Temple and Schur bounds for Cu₄ as an open chain of 4

All 4 sites are Cu²⁺ (s = 1/2). H = Σ J Sᵢ·Sⱼ over 3 bonds (model values, cm⁻¹):
J = 60 on 2–3
J = 12 on 1–2
J = 10 on 3–4
Bound E(S), the lowest energy of total spin S, and find the ground state's spin.

Bounds are rounded outwards (lower ones down, upper ones up), and the squared elements w and the terms of Schur's sum are rounded up. Errors and differences come from the printed numbers.

With S(…) summing spins, H is H₀ = 60 S₂·S₃ plus V = 12 S₁·S₂ + 10 S₃·S₄. If S(2,3) and S(1,2,3) have spins a and b, H₀ has Kambe's levels ε = 30 a(a+1) − 45. Piece by piece,
  12 S₁·S₂ ≥ −12×(1/2)×(1/2 + 1) = −9
  10 S₃·S₄ ≥ −10×(1/2)×(1/2 + 1) = −7.5
So V ≥ −9 − 7.5 = −16.5.

By Weyl, a sector's nth level is at least its nth ε − 16.5; ρ is this bound for n = 2. Its first Kambe state has ⟨H⟩ = η ≥ E, where each bond of V adds J × projection factors × the dot product of the groups it joins. V's squared elements w to other states follow from 6j symbols, and only nonzero ones are listed. Temple gives E ≥ η − Σw/(ρ − η) if η < ρ. The Schur complement gives E ≥ L if L < ρ and Σ w/(ε − 16.5 − L) ≤ η − L.

S = 1, 3 multiplets: (a, b) = (0, 1/2) at ε = −45, (1, 1/2) at 15, (1, 3/2) at 15.
  η = −45 + 0 + 0 = −45, and ρ = −1.5.
  To (1, 1/2) at 15: w = (3×12 − 10)²×1/48 < 14.084
  To (1, 3/2) at 15: w = 10²×1/6 < 16.667
  Temple: E ≥ −45 − 30.751/43.5 ≥ −45.707.
  Schur: L = −45.696 works, as 14.084/44.196 + 16.667/44.196 ≤ 0.31868 + 0.37712 = 0.6958 ≤ 0.696.

S = 0, 2 multiplets: (a, b) = (0, 1/2) at ε = −45, (1, 1/2) at 15.
  η = −45 + 0 + 0 = −45, and ρ = −1.5.
  To (1, 1/2) at 15: w = (12 + 10)²×3/16 = 90.75
  Temple: E ≥ −45 − 90.75/43.5 ≥ −47.087.
  Schur: L = −46.995 works, as 90.75/45.495 ≤ 1.9948 ≤ 1.995.

Diagonalization certifies −45.5108 ≤ E(1) ≤ −45.5107. Errors from that upper end, relative to η − E ≈ −45 + 45.5107 = 0.5107, with Schur and Ritz keeping the lowest Kambe states exactly:
  Weyl: ≥ −61.5 (3131%)
  Temple: ≥ −45.707 (38%)
  1 state: ≥ −45.696 (36%), ≤ −45 (100%)

For other spins Weyl gives E(2) ≥ −1.5 from (1, 3/2). That leaves S = 0 and 1 open. With every sector diagonalized, E(0) ≤ −46.7868 and any other spin has E ≥ −45.5108, so 0 is lowest, by at least 1.276 cm⁻¹.